Eight protons in the 0k17/2 shell with a 1/r repulsion: bounds on the lowest I = 2 level

Eight protons occupy one j = 17/2 orbit, a finite basis of 18 states. In MeV,
H = 2 n₀ + 1.78 n₂ + 1.62 n₄ + 1.51 n₆ + 1.44 n₈ + 1.39 n₁₀ + 1.37 n₁₂ + 1.38 n₁₄ + 1.46 n₁₆,
where n_J counts the pairs of angular momentum J = 0, 2, …, 16. The pair energies are the matrix elements of 1/r between oscillator orbitals, scaled and rounded. Bound E, the lowest of the 32 levels with total spin I = 2.

Bounds are rounded outwards (lower ones down, upper ones up), and the certificate's collected terms down. Gaps and percentages come from the printed numbers.

⟨H⟩ depends only on the mean n_J ≥ 0, so minimizing it under any conditions that every state obeys bounds E from below. There are 8·7/2 = 28 pairs, so E ≥ 28·1.37 = 38.36. Written as a sum over pairs, I² fixes X = 6 n₂ + 20 n₄ + 42 n₆ + 72 n₈ + 110 n₁₀ + 156 n₁₂ + 210 n₁₄ + 272 n₁₆ at I(I + 1) + 8·6·j(j + 1) = 6 + 3876 = 3882. These sum rules give 38.571, at n₁₀ = 243/23 and n₁₂ = 401/23.

The square of the rank-k multipole operator (k = 2, …, 17) can't be negative. Recoupled into pairs, it is G_k = 8 + 2 Σ R_k(J) n_J ≥ 0, with R_k(J) = −18{17/2 17/2 J; 17/2 17/2 k} (a 6j symbol). With v particles unpaired (the seniority), the quasi-spin Casimir gives n₀ = (8 − v)(12 − v)/36. The levels divide into 1 with v = 2, 4 with v = 4, 11 with v = 6 and 16 with v = 8, so n₀ ≤ 5/3.

Of these 17 inequalities the minimum violates four. Each step imposes the violated one that raises the bound most. Only the closest runners-up are named, and bounds come from the unrounded minima.
1. G₂ = 8 + (6460 n₀ + 5749 n₂ + 4195 n₄ + 2050 n₆ − 290 n₈ − 2285 n₁₀ − 3251 n₁₂ − 2360 n₁₄ + 1360 n₁₆)/3230 is −17.0 there. Imposing G₂ ≥ 0 gives E ≥ 39.734, at n₈ ≈ 7.051, n₁₀ ≈ 14.345 and n₁₆ ≈ 6.605. In its place, G₁₂ (which was −4.9) would give 38.786, G₁₃ (which was −4.2) would give 38.684 and G₆ (which was −1.4) would give 38.591.
2. G₁₄ ≈ 8 + 2 n₀ − 0.7307 n₂ + 0.0619 n₄ + 0.518 n₆ − 0.6431 n₈ − 0.4883 n₁₀ − 0.0918 n₁₂ − 0.0053 n₁₄ − 0.0001 n₁₆ is −3.54 there. Imposing G₁₄ ≥ 0 gives E ≥ 39.764, at n₆ ≈ 1.417, n₈ ≈ 13.486, n₁₄ ≈ 11.464 and n₁₆ ≈ 1.633. In its place, G₄ (which was −1.0) would give 39.748, G₅ (which was −8.5) would give 39.738 and G₁₃ (which was −0.54) would give 39.735.
3. G₄ = 8 + (14212 n₀ + 9229 n₂ + 763 n₄ − 5474 n₆ − 5126 n₈ + 935 n₁₀ + 5489 n₁₂ + 440 n₁₄ − 6256 n₁₆)/7106 is −3.55 there. Imposing G₄ ≥ 0 gives E ≥ 39.767, at n₆ ≈ 2.34, n₈ ≈ 5.00, n₁₀ ≈ 12.25, n₁₄ ≈ 3.40 and n₁₆ ≈ 5.01. In its place, G₁₅ (which was −1.5) would give 39.766.
4. G₅ ≈ 8 − 2 n₀ − 0.983 n₂ + 0.4206 n₄ + 0.8345 n₆ + 0.0042 n₈ − 0.7209 n₁₀ − 0.0181 n₁₂ + 0.707 n₁₄ − 0.9303 n₁₆ is −1.11 there. Imposing G₅ ≥ 0 gives E ≥ 39.770, at n₆ ≈ 2.53, n₈ ≈ 5.03, n₁₀ ≈ 11.74, n₁₄ ≈ 3.92 and n₁₆ ≈ 4.78.
Now all 17 hold, and G₁₄ is no longer tight. For a certificate, subtract the conditions with rounded multipliers, collect terms, and give all 28 pairs the lowest coefficient:
H ≥ H − 0.0901 G₂ − 0.0136 G₄ − 0.00262 G₅ + 0.000107 (X − 3882)
≥ −1.26594 + 1.79784 n₀ + 1.60518 n₂ + 1.50255 n₄ + 1.46560 n₆ + 1.46559 n₈ + 1.46560 n₁₀ + 1.46691 n₁₂ + 1.46560 n₁₄ + 1.46557 n₁₆
≥ −1.26594 + 28·1.46557 ≥ 39.770.
Leaving out one group at a time, the linear program falls to 38.818 without the even-rank G_k and to 39.767 without the odd-rank G_k, and can spare seniority.

Trial states in this sector bound E from above. The one of seniority 2, with n_J ≈ 1.67, 1.58, 1.94, 2.53, 2.92, 3.20, 3.57, 4.39, 6.20, gives E ≤ 41.771. One of greatest G₂, with n_J ≈ 1.02, 1.30, 3.14, 3.27, 3.10, 2.70, 2.47, 3.65, 7.36, gives E ≤ 41.746. The best I = 2 vector in 1,492 determinants (0.1 s), with n_J ≈ 0.01, 0.27, 1.32, 2.68, 4.54, 6.23, 5.11, 3.28, 4.58, gives E ≤ 40.068. The best vector's excess of 0.298 MeV over 39.770 comes from the certificate's terms (multiplier times value in the unrounded state), led by 0.0901·1.49 for G₂ (45%), 0.0136·4.11 for G₄ (19%), 0.03698·1.32 for n₄ (16%), 0.13961·0.267 for n₂ (13%) and 0.00262·4.01 for G₅ (4%).

For O of the form a†a†a† (T1) or a†a†a (T2), the three-body terms of O†O + OO† ≥ 0 cancel, which leaves 46 matrix conditions on the n_J, of size ≤ 9. Step 4 violates 26, above all T2 at rank 25/2. That one implies 28 n₀ + 70 n₂ + 33 n₄ − 18 n₆ − 18 n₈ − 8 n₁₀ + 75 n₁₂ + 7 n₁₄ − 16 n₁₆ ≥ 0, where step 4 has −279, and this cut alone gives 39.785. With all 46, a minimum (uncertified) has n_J ≈ 0.00, 0.17, 1.05, 2.73, 4.65, 6.84, 5.39, 2.16, 5.01.
conditions | E ≥ | gap | time
sum rules | 38.571 | 357% | <1 ms
linear program | 39.770 | 71% | 2 ms
+ T1 | 39.915 | 37% | 20 ms
+ T2 | 40.008 | 14% | 60 ms
Gaps to the upper bound are shares of the 0.419 MeV of binding below 40.487, the mean energy of all states. So 40.008 ≤ E ≤ 40.068 MeV, with the lower bound from the T2 row, whose own certificate isn't printed.

Adding ⟨H⟩ ≤ 40.07 and extremizing each n_J encloses its mean in the true lowest state.
J | linear program | + T1, T2
0 | 0.00 to 0.80 | 0.00 to 0.18
2 | 0.00 to 1.58 | 0.04 to 0.71
4 | 0.00 to 4.21 | 0.63 to 2.09
6 | 0.00 to 8.63 | 1.63 to 4.65
8 | 0.00 to 11.75 | 2.77 to 7.09
10 | 0.00 to 12.56 | 1.93 to 8.67
12 | 0.00 to 12.28 | 2.67 to 8.10
14 | 0.00 to 14.31 | 1.36 to 9.48
16 | 0.00 to 6.64 | 1.74 to 5.32